Spin-polarized electrons in the n = 2 Landau level at ν = 1/7 with Rytova–Keldysh repulsion: bounds in the thermodynamic limit

Spin-polarized electrons are restricted to the n = 2 Landau level of the infinite plane, at filling ν = 1/7. In units of the magnetic length ℓ and e²/ℓ, the potential's Fourier transform is 2πf(q)/q with f = 1/(1 + q), the level's form factor is F(q) exp(−q²/4) with F = 1 − q² + (1/8) q⁴, and a uniform background cancels the q = 0 term. Bound e, the least energy per particle of a translation-invariant state.

Bounds are rounded outwards (lower ones down, upper ones up). Gaps come from the printed numbers.

A full level has the exchange energy −X, with X = ½∫ f F² exp(−q²/2) dq ≈ 0.241121 (rounded up), and uniform Hartree–Fock has e₀ = −νX ≈ −0.03445. Fourier components b_G of the local filling add Σ b_G² U(G)/(2ν), where U is the direct minus the exchange potential. These periodic states (the crystals are triangular), averaged over translations, bound e from above. Each shows its first shells with |b_G| > 0.002, with U at the unrounded G, and r collects the other shells and the rounding.
Stripes of wave number 0.95, G ≈ 0.95, 1.90, 2.85: e₀ + (7/2)·[2·0.138²·(−0.384) + 2·0.124²·(−0.325) + 2·0.103²·(−0.307) + r] ≤ −0.162, with r ≈ −0.0055.
Electron crystal, G ≈ 1.02, 1.76, 2.04: e₀ + (7/2)·[6·0.110²·(−0.390) + 6·0.066²·(−0.325) + 6·0.051²·(−0.326) + r] ≤ −0.18991, with r ≈ −0.002524.
Two-electron bubbles, G ≈ 0.72, 1.25, 1.44: e₀ + (7/2)·[6·0.109²·(−0.255) + 6·0.059²·(−0.369) + 6·0.041²·(−0.344) + r] ≤ −0.158, with r ≈ −0.006.
Three-electron bubbles, G ≈ 0.59, 1.02, 1.18: e₀ + (7/2)·[6·0.109²·(−0.032) + 6·0.058²·(−0.390) + 6·0.039²·(−0.379) + r] ≤ −0.104, with r ≈ −0.0064.

The pair projector on relative angular momentum m has the Fourier transform 4π L_m(q²) exp(−q²/2), with Laguerre's L_m. A positive-definite interaction costs at least its Hartree energy less its self-energy, which for that projector is ν − (−1)^m per particle. Pairs with even m don't occur, so their energies can be changed freely, and the others can be lowered. So add any pair energies w_m with w_m ≤ 0 for odd m and P(q) = f F² + 2q Σ w_m L_m(q²) ≥ 0 for q ≥ 0. Then e ≥ −X − (6/7) Σ_even w_m + (8/7) Σ_odd w_m.
With w₀, …, w₆ = −0.0271, 0, −0.0123, −0.0096, −0.0184, −0.0061, 0, Σ w_m L_m(x) = −0.0735 + 0.1575 x − 0.2125 x²/2! + 0.1442 x³/3! − 0.0489 x⁴/4! + 0.0061 x⁵/5!, at x = q². An exact root count shows P ≥ 0, with local minima of 2.8×10⁻⁵ at q ≈ 1.10, 0.00073 at q ≈ 2.26 and 0.052 at q ≈ 3.61. So e ≥ −0.241121 + (−6/7)·(−0.0578) + (8/7)·(−0.0157) ≥ −0.20953.
With w₀, …, w₈ = −0.0549, −0.0175, −0.0272, −0.0208, −0.0278, −0.0127, −0.005, −0.0017, 0, Σ w_m L_m(x) = −0.1676 + 0.3509 x − 0.4941 x²/2! + 0.4185 x³/3! − 0.2258 x⁴/4! + 0.0784 x⁵/5! − 0.0169 x⁶/6! + 0.0017 x⁷/7!, at x = q². An exact root count shows P ≥ 0, with local minima of 0.00024 at q ≈ 1.06, 0.0011 at q ≈ 2.04, 0.013 at q ≈ 3.12 and 2.7 at q ≈ 4.30. So e ≥ −0.241121 + (−6/7)·(−0.1149) + (8/7)·(−0.0527) ≥ −0.20287.

The table gives nearly the best such bound, with w_m to six places, as more m are used, so its rows are separate certificates that can beat the more coarsely rounded working above. It also describes the dual optimum (uncertified): the rings where P = 0, which carry all its structure factor, and its pairs per particle in each channel, which would be 2/7 without correlations.
m ≤ | e ≥ | gap | first rings, q | pairs, m = 1, 3, … | time
0 | −0.24113 | 33% | – | – | 40 ms
2 | −0.24113 | 33% | – | – | 0.1 s
4 | −0.24113 | 33% | – | – | 0.1 s
6 | −0.20943 | 13% | 1.10, 2.25, 3.62 | 0.03, 0, 0 | 0.3 s
8 | −0.20254 | 8.1% | 1.06, 2.04, 3.13 | 0, 0, 0, 0 | 0.3 s
12 | −0.20008 | 6.5% | 1.02, 1.89, 2.78 | 0, 0, 0, 0 | 0.3 s
20 | −0.20000 | 6.5% | 1.02, 1.88, 2.72 | 0, 0, 0, 0 | 0.7 s
32 | −0.19973 | 6.3% | 1.02, 1.78, 2.11 | 0, 0, 0, 0 | 1 s
So −0.19973 ≤ e ≤ −0.18991, with the lower bound from the row m ≤ 32, whose own certificate isn't printed. Gaps are shares of e₀ − (−0.18991) = 0.15546, and include the trial state's error.

Other fillings, with m ≤ 20:
ν | e ≥ | e ≤ | best state tried
1/6 | −0.20494 | −0.19224 | electron crystal
1/4 | −0.21366 | −0.19740 | two-electron bubbles
1/3 | −0.22051 | −0.20335 | two-electron bubbles
2/5 | −0.22517 | −0.20599 | three-electron bubbles
1/2 | −0.22870 | −0.21015 | three-electron bubbles